Casimir inequalities for the spin-½ Heisenberg kagome strip

Each cell n ∈ ℤ has spins aₙ, bₙ, cₙ, dₙ and fₙ of length ½ (ħ = 1), and

H = Σₙ [2 (aₙ·cₙ + bₙ·cₙ + cₙ·dₙ + cₙ·fₙ) + aₙ·dₙ + bₙ·fₙ + dₙ·aₙ₊₁ + fₙ·bₙ₊₁].

Bound the ground-state energy per cell, e, in exact rationals by adding angular momenta.

Bounds and percentage ranges are rounded outwards (lower ends down, upper ends up), but a fraction's decimal after ≈ is rounded to the nearest. The gap and percentages come from the printed bounds.

Averaged over n, let x = ⟨aₙ·cₙ + bₙ·cₙ + cₙ·dₙ + cₙ·fₙ⟩/4, y = ⟨aₙ·dₙ + bₙ·fₙ⟩/2 and z = ⟨dₙ·aₙ₊₁ + fₙ·bₙ₊₁⟩/2, so that e = 8x + 2y + 2z. A block here is two groups of spins, with one coupling inside each and one between them. The pairs in a group of total length A add up to [A(A + 1) − Σs(s + 1)]/2, and groups of lengths A ≥ B have a scalar product in [−B(A + 1), AB]. A block's lowest level, averaged over its images under the lattice's symmetries, is a linear inequality on the means, and a linear program combines these.

Single bonds give x ≥ −3/4, y ≥ −3/4 and z ≥ −3/4, so e ≥ −6 − 3/2 − 3/2 = −9.

Blocks of three spins:
- c₁·(a₁ + b₁) ≥ −½×(1 + 1), so x ≥ −1/2 (the last optimum had −3/4).
- (a₁ + c₁ + d₁)² ≥ 3/4 (spin ½ or more) puts its three pairs' sum at or above (3/4 − 3×3/4)/2, so 2x + y ≥ −3/4 (was −9/4).
- d₁·(c₁ + a₂) ≥ −½×(1 + 1), so x + z ≥ −1 (was −3/2).
Then e = 2x + 2(2x + y) + 2(x + z) ≥ −1 − 3/2 − 2 = −9/2 = −4.5. An optimal point is x = −1/2, y = 1/4, z = −1/2.

Blocks of four spins:
- c₁·(a₁ + b₁ + d₁) ≥ −½×(3/2 + 1), so x ≥ −5/12 (was −1/2).
Then e = 2x + 2(2x + y) + 2(x + z) ≥ −5/6 − 3/2 − 2 = −13/3 ≈ −4.3333. An optimal point is x = −5/12, y = 1/12, z = −7/12.

Blocks of five spins:
- c₁·(a₁ + b₁ + d₁ + f₁) ≥ −½×(2 + 1), so x ≥ −3/8 (was −5/12).
Then e = 2x + 2(2x + y) + 2(x + z) ≥ −3/4 − 3/2 − 2 = −17/4 = −4.25. An optimal point is x = −3/8, y = 0, z = −5/8. Such blocks of six gain nothing in x, y and z alone.

Bring in the uncoupled p = ⟨aₙ·bₙ + dₙ·fₙ⟩/2 and q = ⟨aₙ·fₙ + bₙ·dₙ⟩/2, which must cancel in the end:
- With a₁ + b₁ + d₁ + f₁ of length 0, 1 or 2, 4 c₁·(a₁ + b₁ + d₁ + f₁) + a₁·b₁ + a₁·d₁ + a₁·f₁ + b₁·d₁ + b₁·f₁ + d₁·f₁ is at least 0 − 3/2 = −3/2, −4 − 1/2 = −9/2 or −6 + 3/2 = −9/2, so 8x + y + p + q ≥ −9/4.
- With a₁ + d₁ of length 0 or 1, −2 b₁·(a₁ + d₁) + a₁·d₁ is at least 0 − 3/4 = −3/4 or −1 + 1/4 = −3/4, so y − 2p − 2q ≥ −3/4.
Then e = (7/5)(2x + y) + (2/5)(8x + y + p + q) + 2(x + z) + (1/5)(y − 2p − 2q) ≥ −21/20 − 9/10 − 2 − 3/20 = −41/10 = −4.1. An optimal point is x = −3/10, y = −3/20, z = −7/10, p = 1/20, q = 1/4.

Bring in the uncoupled r = ⟨cₙ·aₙ₊₁ + cₙ·bₙ₊₁ + dₙ·cₙ₊₁ + fₙ·cₙ₊₁⟩/4 and t = ⟨aₙ·aₙ₊₁ + bₙ·bₙ₊₁ + dₙ·dₙ₊₁ + fₙ·fₙ₊₁⟩/4, which must cancel in the end:
- With a₁ + c₁ + a₂ of length ½ or 3/2, 3 d₁·(a₁ + c₁ + a₂) + a₁·c₁ + a₁·a₂ + c₁·a₂ is at least −9/4 − 3/4 = −3 or −15/4 + 3/4 = −3, so 4x + 3y + 3z + r + t ≥ −3.
- With a₁ + c₁ of length 0 or 1, −2 a₂·(a₁ + c₁) + a₁·c₁ is at least 0 − 3/4 = −3/4 or −1 + 1/4 = −3/4, so x − 2r − 2t ≥ −3/4.
Then e = (28/87)(4x + 3y + 3z + r + t) + (20/29)(8x + y + p + q) + (30/29)(x + z) + (14/87)(x − 2r − 2t) + (10/29)(y − 2p − 2q) ≥ −28/29 − 45/29 − 30/29 − 7/58 − 15/58 = −114/29 ≈ −3.9310. An optimal point is x = −39/116, y = 5/116, z = −77/116, p = 1/4, q = 17/116, r = 1/4, t = −5/116.

All two-group blocks of up to six among seven consecutive spins (ordered a₁, b₁, c₁, d₁, f₁, a₂, …), with 12 unknowns, give e ≥ −47/12 ≈ −3.9167 from 10 inequalities, a separate certificate that is not printed. The uncoupled p, q, r and t were picked with hindsight, by trying subsets of the means in this program's certificate.

From above, take products of blocks in which two groups at full length are coupled to their least total spin. The projection theorem gives the moments, and a bond between blocks has their product. Periods of 1 and 2 cells were searched.
- Single spins, repeated every two cells: point a₁, b₁, d₁, f₁, c₂ up and c₁, a₂, b₂, d₂, f₂ down. Then x = −1/4, y = 1/4 and z = −1/4, so e ≤ −2.
- Pairs, repeated every two cells: couple b₁ with c₁ to a singlet, so that ⟨b₁·c₁⟩ = −3/4; likewise d₁ with a₂; likewise f₁ with b₂; likewise c₂ with f₂; likewise d₂ with a₃. Then x = (−2×3/4 + 6×0)/8 = −3/16, y = 0 and z = (−3×3/4 + 0)/4 = −9/16, so e ≤ −21/8 = −2.625.
- Up to five spins, repeated every two cells: couple a₁ + b₁ + d₁ + f₁ (spin 2) with c₁ to total spin 3/2, pointing up, so that, for example, ⟨a₁·c₁⟩ = −3/8, ⟨aᶻ₁⟩ = 9/20 and ⟨cᶻ₁⟩ = −3/10; likewise a₂ + b₂ + d₂ + f₂ with c₂, pointing down. Then x = −3/8, y = 1/4 and z = −81/400, so e ≤ −581/200 = −2.905.

Numerically, weighted clusters of 13 spins certify e ≥ −3.521 (0.5 s for the best cluster tried), and a matrix-product state of bond dimension 32 certifies e ≤ −3.464 (1 s). The gap between the rational bounds −47/12 (from all two-group blocks) and −581/200 is 1.01, about 29% of |e| ≈ 3.464. By the numerical bounds, the rational lower bound's own error is 39 to 45% of that gap.

The matrix-product state has x = −0.3212, y = 0.0886, z = −0.5359, p = 0.1638, q = 0.1264, r = 0.1664 and t = −0.0690 (uncertified). Its excess over −114/29 is the sum of each inequality's slack times its multiplier:

inequality | slack | multiplier | product
4x + 3y + 3z + r + t ≥ −3 | 0.4707 | 28/87 | 0.1515
8x + y + p + q ≥ −9/4 | 0.0592 | 20/29 | 0.0408
x + z ≥ −1 | 0.1429 | 30/29 | 0.1478
x − 2r − 2t ≥ −3/4 | 0.2340 | 14/87 | 0.0377
y − 2p − 2q ≥ −3/4 | 0.2582 | 10/29 | 0.0890

These products, from the rounded means, add up to 0.4668.

With coupling J on the y and z bonds, e = 8x + 2Jy + 2Jz. Keep to coupled pairs. Other blocks then matter too:
- d₁·(a₁ + a₂) ≥ −½×(1 + 1), so y + z ≥ −1.

J | optimal x, y, z | e ≥
0 to 4/3 | −3/8, 0, −5/8 | −3 − (5/4)J
4/3 to 8 | −1/4, −1/4, −3/4 | −2 − 2J